A particle in a polyiamond of 37 triangles

▲A ▼B ▲C ▼D ▲E ▼F ▲G ▼H ▲I ▼J ··
▼K ▲L ▼M ▲N ▼O ▲P ▼Q ▲R ▼S ▲T ▼U
·· ▼V ▲W ▼X ▲Y ▼Z ▲a ▼b ▲c ▼d ··
·· ·· ▼e ▲f ▼g ▲h ▼i ·· ·· ·· ··
·· ·· ·· ▼j ·· ▼k ·· ·· ·· ·· ··

These equilateral triangles of side 1 are joined along their common edges. Bound the lowest eigenvalue λ₁ of the continuum −∇² with hard walls. Is the uncorrected Crouzeix–Raviart level a lower bound?

Bounds are rounded outwards (lower ones down, upper ones up), and the tabulated levels μ are rounded down. Gaps and percentages come from the printed numbers.

The area is 37√3/4, so Faber–Krahn gives λ₁ ≥ 1.134. Along the three lattice directions, chord lengths ℓ are at most (5, 5, 5) in Y; (6, 5, 4) in N and P; (5, 5, 4) in X, Z and a. Each chord costs at least π²/ℓ², |∇ψ|² is 2/3 of the three squared derivatives' sum, and no triangle, listed or not, has a smaller Σ1/ℓ² than the first, so λ₁ ≥ (2π²/3)(1/25 + 1/25 + 1/25) ≥ 0.7895.

Crouzeix–Raviart functions are linear on each triangle and match only at edge midpoints. Their lowest level μ obeys μu = 16u − 4s, where s sums u over the other edges of an edge's two triangles. By Collatz–Wielandt, the largest s/u for any positive u on the 46 inner edges bounds μ from below:

edge | u | s | s/u ≤
AB | 9 | 9 + 23 = 32 | 3.556
AK | 9 | 9 + 23 = 32 | 3.556
BC | 23 | 9 + 29 + 46 = 84 | 3.653
CD | 29 | 23 + 46 + 38 = 107 | 3.690
CM | 46 | 23 + 29 + 46 + 71 = 169 | 3.674
DE | 38 | 29 + 40 + 70 = 139 | 3.658
EF | 40 | 38 + 70 + 38 = 146 | 3.650
EO | 70 | 38 + 40 + 86 + 92 = 256 | 3.658
FG | 38 | 40 + 35 + 64 = 139 | 3.658
GH | 35 | 38 + 64 + 24 = 126 | 3.600
GQ | 64 | 38 + 35 + 88 + 73 = 234 | 3.657
HI | 24 | 35 + 16 + 35 = 86 | 3.584
IJ | 16 | 24 + 35 = 59 | 3.688
IS | 35 | 24 + 16 + 55 + 33 = 128 | 3.658
KL | 23 | 9 + 46 + 29 = 84 | 3.653
LM | 46 | 46 + 23 + 29 + 71 = 169 | 3.674
LV | 29 | 23 + 46 + 35 = 104 | 3.587
MN | 71 | 46 + 46 + 86 + 83 = 261 | 3.677
NO | 86 | 70 + 71 + 83 + 92 = 316 | 3.675
NX | 83 | 71 + 86 + 65 + 84 = 306 | 3.687
OP | 92 | 70 + 86 + 88 + 95 = 339 | 3.685
PQ | 88 | 64 + 92 + 95 + 73 = 324 | 3.682
PZ | 95 | 92 + 88 + 90 + 80 = 350 | 3.685
QR | 73 | 64 + 88 + 55 + 62 = 269 | 3.685
RS | 55 | 35 + 73 + 62 + 33 = 203 | 3.691
Rb | 62 | 73 + 55 + 62 + 38 = 228 | 3.678
ST | 33 | 35 + 55 + 14 + 17 = 121 | 3.667
TU | 14 | 33 + 17 = 50 | 3.572
Td | 17 | 33 + 14 + 15 = 62 | 3.648
VW | 35 | 29 + 65 + 35 = 129 | 3.686
WX | 65 | 83 + 35 + 35 + 84 = 237 | 3.647
We | 35 | 35 + 65 + 28 = 128 | 3.658
XY | 84 | 83 + 65 + 90 + 72 = 310 | 3.691
YZ | 90 | 95 + 84 + 72 + 80 = 331 | 3.678
Yg | 72 | 84 + 90 + 45 + 46 = 265 | 3.681
Za | 80 | 95 + 90 + 62 + 47 = 294 | 3.675
ab | 62 | 62 + 80 + 47 + 38 = 227 | 3.662
ai | 47 | 80 + 62 + 31 = 173 | 3.681
bc | 38 | 62 + 62 + 15 = 139 | 3.658
cd | 15 | 17 + 38 = 55 | 3.667
ef | 28 | 35 + 45 + 20 = 100 | 3.572
fg | 45 | 72 + 28 + 20 + 46 = 166 | 3.689
fj | 20 | 28 + 45 = 73 | 3.650
gh | 46 | 72 + 45 + 31 + 21 = 169 | 3.674
hi | 31 | 47 + 46 + 21 = 114 | 3.678
hk | 21 | 46 + 31 = 77 | 3.667

So μ ≥ 16 − 4×203/55 = 68/55, from RS. Liu's bound 1/λ₁ ≤ 1/μ + (0.1893h)² allows for what such functions miss on triangles of side h. With h = 1 it gives λ₁ ≥ 1.183. From above, take a continuous piecewise linear ψ with these values on the lattice with h = 1/2, where dots lie on the wall:

     ·   ·   ·   ·   ·   ·   ·   ·   ·   ·   ·
   ·   2   4   6   7   8   7   6   4   2   ·
 ·   2   6  10  13  14  14  12   9   5   ·   ·   ·
   ·   4  10  14  17  18  17  13   9   5   1   ·
     ·   6  12  17  19  18  15  11   6   3   ·
       ·   7  13  16  17  15  10   5   3   ·
         ·   6  11  13  12   8   ·   ·   ·
           ·   5   7   7   5   ·
             ·   2   ·   2   ·
               ·   ·   ·   ·
                 ·       ·

With Σψ² = 6072 and Σψψ′ = 16599 over neighbouring pairs, λ₁ ≤ 32(18216 − 16599)/(18216 + 16599) ≤ 1.487. On finer meshes, the same two methods give:

h | edges | μ | lower | upper | gap/upper | time
1/2 | 203 | 1.376 | 1.359 | 1.474 | 7.8% | 10 ms
1/4 | 850 | 1.4000 | 1.3956 | 1.4328 | 2.6% | 10 ms
1/8 | 3476 | 1.40853 | 1.4074 | 1.4203 | 0.91% | 50 ms
1/16 | 14056 | 1.41169 | 1.41141 | 1.41610 | 0.33% | 0.6 s (also bounding λ₂ to λ₅)

Given λ₂ ≥ 2.89 from the last mesh, Lehmann–Goerisch with 2125 quartic functions narrows this to 1.413723 ≤ λ₁ ≤ 1.413741.

At h = 1, μ ≈ 1.307. With λ₁ ≈ 1.41373, and from h = 1 to 1/16, μ/λ₁ − 1 is −7.5%, −2.7%, −0.97%, −0.37% and −0.14%. So μ isn't seen to exceed λ₁ on these meshes, though only Liu's term guarantees a bound. That term accounts for 31% of the slack at h = 1/2 and 12% at 1/16.